Is the CCSD density matrix that of any state? Silylacetylene (H₃SiCCH) with C1–H1 at 1.6 Å, (8e, 8o)

The model geometry is C3v, with these bond lengths in Å: C1–C2 1.22; Si–C2 1.83; C1–H1 1.07; Si–H2, Si–H3, Si–H4 1.49. Angles: C2–C1–H1 180°, C1–C2–Si 180°, H2–Si–C2 110°. From there C1–H1 is set to 1.6 Å, the pieces moving rigidly. H is the Coulomb Hamiltonian of 8 electrons in the 8 natural orbitals of a ¹A′ CASSCF/cc-pVDZ solution, with 11 inner orbitals (9 a′, 2 a″) kept full. This finite model is defined by its integrals in double precision, and its lower bounds say nothing about the continuum.

Orbitals (Cs labels; main atomic weights):
1 (a′): σ(Si–C2); C2 2p 39%, Si 3p 27%, C2 2s 25%
2 (a′), 3 (a″): π(C1–C2); C2 2p 51%, C1 2p 48%
4 (a′): σ(C1–H1); H1 1s 42%, C1 2p 34%
5 (a′): σ*(C1–H1); H1 1s 56%, C1 2p 21%
6 (a′), 7 (a″): π*(C1–C2); C1 2p 52%, C2 2p 47%
8 (a′): σ*(Si–C2); Si 3p 37%, Si 3s 20%, C2 2p 19%

The determinant Φ with occupations |22220000⟩ lies at −366.8320 hartree. E is H's lowest singlet eigenvalue, in millihartree (mEh) from there, and −E will be called the correlation energy. Which positivity conditions do the CCSD moments break, and does that take the CCSD energy below E?

Energy bounds are rounded outwards (lower ones down, upper ones up), and the Hartree–Fock, MP2, CCSD and CCSD(T) energies towards E. The bounds' gaps, and the percentages that follow, come from the printed numbers.

⟨H⟩ is linear in the one- and two-electron density matrices (the moments), so its minimum under conditions that every state obeys is a lower bound, here certified in interval arithmetic. The minimizing moments are called the optimum. With annihilators a, occupations n = a†a and their total N, ⟨B†B⟩ ≥ 0 for any linear combination B of monomials aa (D), a†a† (Q) or a†a (G). For aaa (T1) or a†aa (T2), the three-electron terms cancel in ⟨B†B + BB†⟩ ≥ 0. The moments are spin-invariant, and obey the sum rules ⟨X(N − 8)⟩ = ⟨XS_z⟩ = 0 for X = 1 or a†a.

Full CI (924 ¹A′ functions) gives a state Ψ with the leading weights |22220000⟩ 0.885, |22202000⟩ 0.034, |21120110⟩ 0.020, |20220200⟩ 0.016, |22020020⟩ 0.016, |21211100⟩ 0.0051. Ψ proves E ≤ −133.783 and is numerically exact, so a lower bound's gap to that is its own slack. MP2, CCSD (iterated from the CISD amplitudes) and CCSD(T) are floating-point values for the same H, on the restricted Hartree–Fock solution that Φ relaxes to. Its HOMO–LUMO gap is 0.60 hartree. In mEh from Φ, it lies at −0.220, MP2 at −105.114, CCSD at −132.409 and CCSD(T) at −132.798.

The CCSD moments are symmetrized matrix elements between its left (Λ) and right states. They obey the sum rules and give its energy, but since the two states differ, squares need not be positive. Like the optima, they are uncertified. In this selection, n with no arrow counts both spins, and S is an orbital's spin.
rounded mean of | Ψ | CCSD | DQG+T1+T2 | DQG
n₁ | 1.981 | 1.982 | 1.981 | 1.976
n₂, n₃ | 1.932 | 1.935 | 1.930 | 1.919
n₄ | 1.913 | 1.913 | 1.912 | 1.905
n₅ | 0.087 | 0.087 | 0.088 | 0.099
n₆, n₇ | 0.070 | 0.067 | 0.072 | 0.080
n₈ | 0.016 | 0.015 | 0.016 | 0.023
a†₅↑a†₅↓a₄↓a₄↑ | −0.188 | −0.188 | −0.188 | −0.198
a†₆↑a†₆↓a₂↓a₂↑ | −0.133 | −0.132 | −0.134 | −0.142
a†₈↑a†₈↓a₁↓a₁↑ | −0.073 | −0.073 | −0.074 | −0.087
S₂·S₆ | −0.014 | −0.013 | −0.014 | −0.016
S₂·S₃ | −0.008 | −0.008 | −0.009 | −0.013

An eigenvalue is the least value of a condition's mean square over B with coefficients of norm 1. For the CCSD moments:
condition | eigenvalue | its operator B
D | −0.00035 | 0.70 a₆↓a₆↑ − 0.70 a₇↓a₇↑ + …
Q | −0.00040 | 0.59 a†₂↑a†₂↓ + 0.59 a†₃↑a†₃↓ − 0.52 a†₄↑a†₄↓ + …
G | −0.00044 | 0.45 a†₄↑a₅↑ − 0.45 a†₄↓a₅↓ − 0.38 a†₂↑a₆↑ + 0.38 a†₂↓a₆↓ + 0.38 a†₃↑a₇↑ + …
T1 | above −10⁻⁵ | –
T2 | −0.00027 | 0.55 n₅↑a₄↑ + 0.52 n₅↓a₄↑ − 0.32 n₄↓a₄↑ − 0.28 a†₄↓a₅↓a₅↑ + 0.14 n₆↑a₄↑ + …

CCSD violates D, for example on orbitals 2, 3 [π(C1–C2)] and 6, 7 [π*(C1–C2)]. Take B₁ = a₃↓a₂↑, B₂ = a₃↑a₂↓ and B₃ = a₇↓a₆↑.
rounded mean of | Ψ | CCSD
B₁†B₁ = n₂↑n₃↓ | 0.94172 | 0.94256
B₂†B₂ = n₂↓n₃↑ | 0.94172 | 0.94256
B₃†B₃ = n₆↑n₇↓ | 0.00998 | 0.00806
B₁†B₂ = a†₂↑a†₃↓a₃↑a₂↓ | −0.00530 | −0.00561
B₁†B₃ = a†₂↑a†₃↓a₇↓a₆↑ | 0.08448 | 0.08192
B₂†B₃ = a†₂↓a†₃↑a₇↓a₆↑ | −0.03235 | −0.03341
For B = 2B₁ − B₂ − 23B₃, the last column gives ⟨B†B⟩ = 4×0.94256 + 0.94256 + 529×0.00806 + 4×0.00561 − 92×0.08192 − 46×0.03341 = −0.07452, against 0.74896 in Ψ.

CCSD violates Q, for example on orbitals 2, 3 [π(C1–C2)] and 6 [π*(C1–C2)]. Take B₁ = a†₆↑a†₆↓, B₂ = a†₃↑a†₃↓ and B₃ = a†₂↑a†₂↓.
rounded mean of | Ψ | CCSD
B₁†B₁ = (1−n₆↑)(1−n₆↓) = 1 − n₆↑ − n₆↓ + n₆↑n₆↓ | 0.95048 | 0.95196
B₂†B₂ = (1−n₃↑)(1−n₃↓) = 1 − n₃↑ − n₃↓ + n₃↑n₃↓ | 0.01955 | 0.01823
B₃†B₃ = (1−n₂↑)(1−n₂↓) = 1 − n₂↑ − n₂↓ + n₂↑n₂↓ | 0.01955 | 0.01823
B₁†B₂ = a₆↓a₆↑a†₃↑a†₃↓ = a†₃↑a†₃↓a₆↓a₆↑ | −0.01628 | −0.01649
B₁†B₃ = a₆↓a₆↑a†₂↑a†₂↓ = a†₂↑a†₂↓a₆↓a₆↑ | −0.13311 | −0.13182
B₂†B₃ = a₃↓a₃↑a†₂↑a†₂↓ = a†₂↑a†₂↓a₃↓a₃↑ | 0.00434 | 0.00456
For B = B₁ − B₂ + 7B₃, the last column gives ⟨B†B⟩ = 0.95196 + 0.01823 + 49×0.01823 + 2×0.01649 − 14×0.13182 − 14×0.00456 = −0.01288, against 0.03624 in Ψ.

CCSD violates G, for example on orbitals 2, 3 [π(C1–C2)] and 6, 7 [π*(C1–C2)]. Take B₁ = a†₆↑a₃↓, B₂ = a†₇↑a₂↓ and B₃ = a†₂↑a₇↓.
rounded mean of | Ψ | CCSD
B₁†B₁ = n₃↓(1−n₆↑) = n₃↓ − n₃↓n₆↑ | 0.94012 | 0.94094
B₂†B₂ = n₂↓(1−n₇↑) = n₂↓ − n₂↓n₇↑ | 0.94012 | 0.94094
B₃†B₃ = (1−n₂↑)n₇↓ = n₇↓ − n₂↑n₇↓ | 0.00920 | 0.00721
B₁†B₂ = a†₃↓a₆↑a†₇↑a₂↓ = −a†₃↓a†₇↑a₆↑a₂↓ | −0.00268 | −0.00280
B₁†B₃ = a†₃↓a₆↑a†₂↑a₇↓ = −a†₂↑a†₃↓a₇↓a₆↑ | −0.08448 | −0.08192
B₂†B₃ = a†₂↓a₇↑a†₂↑a₇↓ = −a†₂↑a†₂↓a₇↓a₇↑ | 0.01628 | 0.01649
For B = 4B₁ − B₂ + 43B₃, the last column gives ⟨B†B⟩ = 16×0.94094 + 0.94094 + 1849×0.00721 + 8×0.00280 − 344×0.08192 − 86×0.01649 = −0.24895, against 2.55308 in Ψ.

The lower bounds L are:
conditions | L | gap over −E | seconds
DQ | −1380.229 | 932% | 0.1
DQG | −149.195 | 12% | 0.2
DQG+T1 | −139.102 | 4.0% | 0.5
DQG+T1+T2 | −134.795 | 0.76% | 4.3
Each comes with an identity ⟨H⟩ − L = a sum of squares, which holds for any moments that obey the sum rules. Split by condition, the certificates found give, in mEh:
certificate | moments | D | Q | G | T1 | T2 | rounding | ⟨H⟩ − L
DQ | Ψ | 782.281 | 464.164 | – | – | – | 0.001 | 1246.446
DQ | CCSD | 783.253 | 464.566 | – | – | – | 0.001 | 1247.820
DQG | Ψ | 1.198 | 2.583 | 11.630 | – | – | 0.001 | 15.412
DQG | CCSD | 1.123 | 2.445 | 13.218 | – | – | 0.000 | 16.786
DQG+T1 | Ψ | 0.401 | 0.611 | 2.147 | 2.159 | – | 0.001 | 5.319
DQG+T1 | CCSD | 0.052 | 0.031 | 4.358 | 2.252 | – | 0.000 | 6.693
DQG+T1+T2 | Ψ | 0.020 | 0.024 | 0.461 | 0.008 | 0.498 | 0.001 | 1.012
DQG+T1+T2 | CCSD | −0.024 | −0.011 | 1.638 | 0.009 | 0.774 | 0.000 | 2.386

CCSD is at least 1.374 mEh above E (about 1.0% of −E), although no state has its moments. CCSD(T) is at least 0.985 mEh above E (about 0.74% of −E). MP2 is at least 28.669 mEh above E (about 21% of −E).